Bound states of a waveguide dead end with one lead

· · A B · ·
· · C D E ·
F G H · · ·
I · J K L ·
M · · N O P
· · Q R · ·
· · ↓ · · ·

The lettered columns are 3, 1, 3, 1, 1 and 3 wide, and the rows, from the top, 1, 3, 2, 3, 3 and 2 high. The arrow continues its row or column to infinity. With hard walls, bound the eigenvalues λₙ of −∇² below the continuum.

Bounds are rounded outwards (lower ones down, upper ones up). Gaps and binding energies come from the printed numbers.

The lead is 3 wide, so the continuum's edge is π²/9 = 1.096623. Hersch's method gives each shared border its own number p, and adds p∫ψ² over that border to the energy on one side and −p∫ψ² on the other, which changes nothing in total. Each piece then separates into intervals with these Robin coefficients at their ends (∞ at walls), and λ₁ is at least the lowest piece's level. The table gives each interval's two coefficients and its ground state, with rounded constants and coordinates measured within the piece, and adds up the exact levels, each rounded down.

piece | x ends: ground state | y ends: ground state | level ≥
A | (∞, 0.14): sin(0.600x) | (−0.87, ∞): sin(0.616(1−y)) | 0.360 + 0.380 = 0.740
B | (−0.14, ∞): sin(1.48(1−x)) | (−1.44, ∞): sinh(1.20(1−y)) | 2.179 − 1.442 = 0.737
C | (∞, 0.54): sin(0.735x) | (0.07, 0.87): sin(0.426(3−y) + 0.46) | 0.539 + 0.181 = 0.720
D | (−0.54, 1.12): sinh(0.144(1−x) + 0.13) | (∞, 1.44): sin(0.867y) | −0.021 + 0.751 = 0.730
E | (−1.12, ∞): sinh(0.607(1−x)) | (∞, ∞): sin(πy/3) | −0.369 + 1.096 = 0.727
F | (∞, −0.64): sinh(0.607x) | (0.61, ∞): sin(1.05(2−y)) | −0.369 + 1.099 = 0.730
G | (0.64, −1.25): cosh(1.31x + 0.53) | (∞, ∞): sin(πy/2) | −1.727 + 2.467 = 0.740
H | (1.25, ∞): sin(0.848(3−x)) | (0.09, −0.07): cos(0.0604y − 0.98) | 0.719 + 0.003 = 0.722
I | (∞, ∞): sin(πx/3) | (0.64, −0.61): sinh(0.609y + 1.9) | 1.096 − 0.372 = 0.724
J | (∞, 0.47): sin(0.717x) | (∞, −0.09): sin(0.459y) | 0.514 + 0.210 = 0.724
K | (−0.47, 0.87): sinh(0.0886(1−x) + 0.10) | (1.29, ∞): sin(0.853(3−y)) | −0.008 + 0.726 = 0.718
L | (−0.87, ∞): sin(0.616(1−x)) | (0.15, ∞): sin(0.605(3−y)) | 0.380 + 0.365 = 0.745
M | (∞, ∞): sin(πx/3) | (∞, −0.64): sinh(0.607y) | 1.096 − 0.369 = 0.727
N | (∞, −0.03): sin(1.55x) | (1.7, −1.29): sinh(1.29y + 0.99) | 2.407 − 1.664 = 0.743
O | (0.03, 0.64): cos(0.748x − 0.040) | (∞, −0.15): sin(0.405y) | 0.559 + 0.164 = 0.723
P | (−0.64, ∞): sinh(0.607(3−x)) | (∞, ∞): sin(πy/3) | −0.369 + 1.096 = 0.727
Q | (∞, −0.64): sinh(0.607x) | (0.61, ∞): sin(1.05(2−y)) | −0.369 + 1.099 = 0.730
R | (0.64, ∞): sin(1.90(1−x)) | (∞, −1.7): sinh(1.70y) | 3.595 − 2.877 = 0.718

The lead at Q, with p = −0.61, has π²/9 − 0.61² ≥ 0.724. So λ₁ ≥ 0.718.

Cutting off a lead 1.5 widths down with a Robin wall of coefficient κ leaves a tail that costs at least its threshold minus κ². So λₙ is at least the smaller of that and the cut region's n-th level, which finite elements bound by Lehmann–Goerisch. The same functions, with tails that decay at the rate κ, give upper bounds. Binding is the edge minus the upper bound.

n | κ | lower | upper | binding/edge | gap/binding
1 | 0.4991 | 0.847392 | 0.847415 | 22.7% | 0.0092%
2 | 0.1603 | 1.07082 | 1.07089 | 2.35% | 0.27%

Neumann cuts at the arrows' tails leave level 3 at or above 1.223, so exactly two levels lie below the edge. The maps give the trial probabilities in percent (uncertified), with the sign of ψ, or ± where both signs matter.

n = 1, with under 1% in the lead:
 ·  ·  3 <1  ·  ·
 ·  · 54  9  1  ·
<1  1 21  ·  ·  ·
<1  · 10  1 <1  ·
<1  ·  · <1 <1 <1
 ·  · <1 <1  ·  ·

n = 2, with under 1% in the lead (rounding makes the sum 98%):
  ·   ·  −2  <1   ·   ·
  ·   · −18  −5  −1   ·
 <1  <1 +12   ·   ·   ·
 <1   · +47 +10  +2   ·
 <1   ·   ·  <1  +1  <1
  ·   ·  <1  <1   ·   ·